Casimir bounds for a Heisenberg magnet on an infinite stub chain

Site i has spin sᵢ and spin vector Sᵢ (ħ = 1). H is the sum of h over all shifts of the site numbers by multiples of 3. Enclose the ground-state energy per cell, e₀, for
  (a) h = S₁·S₂ + S₁·S₃ + S₃·S₄, with spin 2 on sites 1 and 2; 3/2 on site 3
  (b) h = S₁·S₂ + 3S₁·S₃ + S₃·S₄, with all spins 1
  (c) h = 5S₁·S₂ + 2S₁·S₃ + 2S₃·S₄, with all spins 1/2
  (d) h = S₁·S₂ + S₁·S₃ + 2S₃·S₄, with all spins 1/2

Bounds are rounded outwards (lower ones down, upper ones up). Percentages come from the rounded numbers as printed.

(a) Giving each term its own lowest eigenvalue, e₀ ≥ −15. Larger blocks can do better, and the addition of angular momenta solves some of them. Translates of a term count as the same term.

If the spins of two groups of sites add up to p ≥ q, the scalar product of their spin vectors is at least −q(p + 1). Allowing stars (a site with some of its neighbours), write h as the sum of the left sides in
  S₄·(S₃ + S₅ + S₆) ≥ −2·6 = −12
So e₀ ≥ −12.

For an upper bound, take the state, repeated every six sites, with
  S₆ + S₈ + S₉ (spin 5) and S₇ coupled to spin 3 up, with scalar product −12 and ⟨S₆ᶻ⟩ = ⟨S₉ᶻ⟩ = 27/20, ⟨S₇ᶻ⟩ = −3/2, ⟨S₈ᶻ⟩ = 9/5
  S₄ᶻ = −2, S₅ᶻ = 2
In a group of sites at its largest spin p, Sᵢ acts as sᵢ/p times the group's spin, and an inner bond gives sᵢsⱼ. The moments follow from a rule: if spins p and q are coupled to total spin S with Sᶻ = S, the first has the mean z component [S(S+1) + p(p+1) − q(q+1)]/(2S + 2). A bond between separate factors of the state gives ⟨Sᵢᶻ⟩⟨Sⱼᶻ⟩. Two cells give e₀ ≤ [−24/5 − 18/5 + (27/20)·(−2) + (−2)·2 + (−2)·(27/20) − 18/5]/2 = −107/10 = −10.7.

Hence −12 ≤ e₀ ≤ −10.7, a gap of 12% of the trial energy's depth below the spectrum's mean (at 0). A ring of 6 sites gives −11.838 (uncertified).

(b) Term by term, e₀ ≥ −10.

Allowing stars, write h as the sum of the left sides in
  2S₁·S₃ ≥ −2·1·2 = −4
  S₄·(S₃ + S₅ + S₆) ≥ −1·4 = −4
The shared terms add up: 2 + 1 = 3 for S₁·S₃. So e₀ ≥ −8.

For an upper bound, take the state, repeated every three sites, with
  S₁ and S₂ + S₃ (spin 2) coupled to spin 1 up, with scalar product −3 and ⟨S₁ᶻ⟩ = −1/2, ⟨S₂ᶻ⟩ = ⟨S₃ᶻ⟩ = 3/4
This gives ⟨h⟩ = −3/2 + 3·(−3/2) + (3/4)·(−1/2) = −51/8 = −6.375.

Hence −8 ≤ e₀ ≤ −6.375, a gap of 25% of the trial energy's depth below the spectrum's mean (at 0). A ring of 9 sites gives −6.936.

(c) Term by term, e₀ ≥ −27/4.

Allowing stars, write h as the sum of the left sides in
  3S₁·S₂ ≥ −3·(1/2)·(3/2) = −9/4
  2S₄·(S₃ + S₅ + S₆) ≥ −2·(1/2)·(5/2) = −5/2
Here 3 + 2 = 5 for S₁·S₂. So e₀ ≥ −19/4 = −4.75.

For an upper bound, take the state, repeated every three sites, with
  the singlet S₁·S₂ = −3/4
  S₃ᶻ = 1/2
This gives ⟨h⟩ = 5·(−3/4) = −15/4 = −3.75.

Hence −4.75 ≤ e₀ ≤ −3.75, a gap of 27% of the trial energy's depth below the spectrum's mean (at 0). A ring of 12 sites gives −4.183.

(d) Term by term, e₀ ≥ −3.

Allowing stars, write h as the sum of the left sides in
  S₄·S₃ ≥ −(1/2)·(3/2) = −3/4
  S₄·(S₃ + S₅ + S₆) ≥ −(1/2)·(5/2) = −5/4
Here 1 + 1 = 2 for S₃·S₄. So e₀ ≥ −2.

For an upper bound, take the state, repeated every three sites, with
  S₃ + S₅ (spin 1) and S₄ coupled to spin 1/2 up, with scalar product −1 and ⟨S₃ᶻ⟩ = ⟨S₅ᶻ⟩ = 1/3, ⟨S₄ᶻ⟩ = −1/6
This gives ⟨h⟩ = −1/2 + (−1/6)·(1/3) + 2·(−1/2) = −14/9 ≤ −1.5555.

Hence −2 ≤ e₀ ≤ −1.5555, a gap of 29% of the trial energy's depth below the spectrum's mean (at 0). A ring of 12 sites gives −1.705.